Extinction rate of a population with double branching and hopping

Each site of an infinite chain is empty (0) or holds a particle (1). Strings of adjacent sites change as follows:
1 → 0 at rate 1
010 → 111 at rate 0.5
10 → 01 and 01 → 10 at rate 1 each
Bound the gap α above the empty state: the supremum of the rates at which the mean particle number decays exponentially from every finite start.

Bounds are rounded outwards (lower ones down, upper ones up). The percentage width comes from the printed bounds.

Let [w] count the occurrences of a pattern w, with * for any site, and let a prime denote the expected rate of change. Empty sites can be eliminated, as in [10] = [1] − [11]. Then
[1]′ = −2[11] + [111]
[11]′ = [1] − 6[11] + 3[1*1] − 0.5[1*11] − 0.5[11*1] + [1111]
[1*1]′ = 0.5[1] + [11] − 6[1*1] + 0.5[111] + 3[1**1] − 0.5[1*11] − 0.5[11*1] − 0.5[1**11] + 0.5[1*111] − 0.5[11**1] + 0.5[111*1]
[111]′ = 0.5[1] − [11] + [1*1] − 5.5[111] + [1*11] + [11*1] − [11*11] + [11111]

Lower bounds. These equations need not close. It is enough to find a combination F, at least a multiple of the particle number, with F′ ≤ −γF in every finite configuration; then α ≥ γ.
- F = [1] has F′ = −2[11] + [111]. On the configurations 1, 11, 101, 111, 1001, 1011, 1101, 1111, −F′/F is 0, 1.00, 0, 1.00, 0, 0.67, 0.67, 1.00. In general −F′ = [11] + [011] ≥ 0, which does not show decay.
- F = 20[1] − 7[11] = 13[1] + 7[01] has F′ = −7[1] + 2[11] − 21[1*1] + 20[111] + 3.5[1*11] + 3.5[11*1] − 7[1111]. On the configurations 1, 11, 101, 111, 1001, 1011, 1101, 1111, −F′/F is 0.35, 0.36, 0.88, 0.39, 0.35, 0.69, 0.69, 0.41. In general −F′ − 0.35F = 0.45[11] + 14[101] + [111] + 3.5[0101] + 3.5[1010] ≥ 0, so α ≥ 0.35.
- F = 100[1] − 43[11] − 20[1*1] + 18[111] = 55[1] + 25[01] + 20[001] + 2[011] has F′ = −44[1] + 20[11] + 9[1*1] − 9[111] − 60[1**1] + 49.5[1*11] + 49.5[11*1] − 43[1111] + 10[1**11] − 10[1*111] + 10[11**1] − 18[11*11] − 10[111*1] + 18[11111]. On the configurations 1, 11, 101, 111, 1001, 1011, 1101, 1111, −F′/F is 0.44, 0.43, 0.44, 0.43, 0.74, 0.48, 0.48, 0.45. In general −F′ − 0.43F = 0.245[1] + 0.355[101] + 0.105[111] + 0.755[0010] + 40[1001] + 7.745[1011] + 10.5[1101] + 4[1111] + 10[01001] + 2[01011] + 10[10010] ≥ 0, so α ≥ 0.43.

Upper bounds. Ending the process once its particles span more than 3 sites only speeds the decay. The shapes 1, 11, 101, 111 then have the generator G = [[−1.5,0,0,0.5], [2,−4,2,0], [2,2,−7,0], [0,2,1,−5]]. The vector f = (15, 18, 11, 12) has −Gf = (16.5, 20, 11, 13) ≤ 1.12f, so α ≤ 1.12. Widths 2, 4, 6, 9, 12 with f optimized give 1.51, 0.851, 0.628, 0.520, 0.490 (the last in 5 s).

An F with F′ ≥ −γF likewise gives α ≤ γ. Linear programs over the patterns up to each length, verified in integers, give:
length | α ≥ | α ≤ | seconds
1 | none | 1.00 | 0.2
2 | 0.354 | 0.877 | 0.2
3 | 0.437 | 0.687 | 0.2
4 | 0.462 | 0.603 | 0.3
5 | 0.470 | 0.553 | 0.4
6 | 0.473 | 0.525 | 0.7
8 | 0.475 | 0.496 | 14

So 0.475 ≤ α ≤ 0.490, a width of 3.1% of the upper bound. Of the lengths tried, 2 is the first to prove exponential extinction.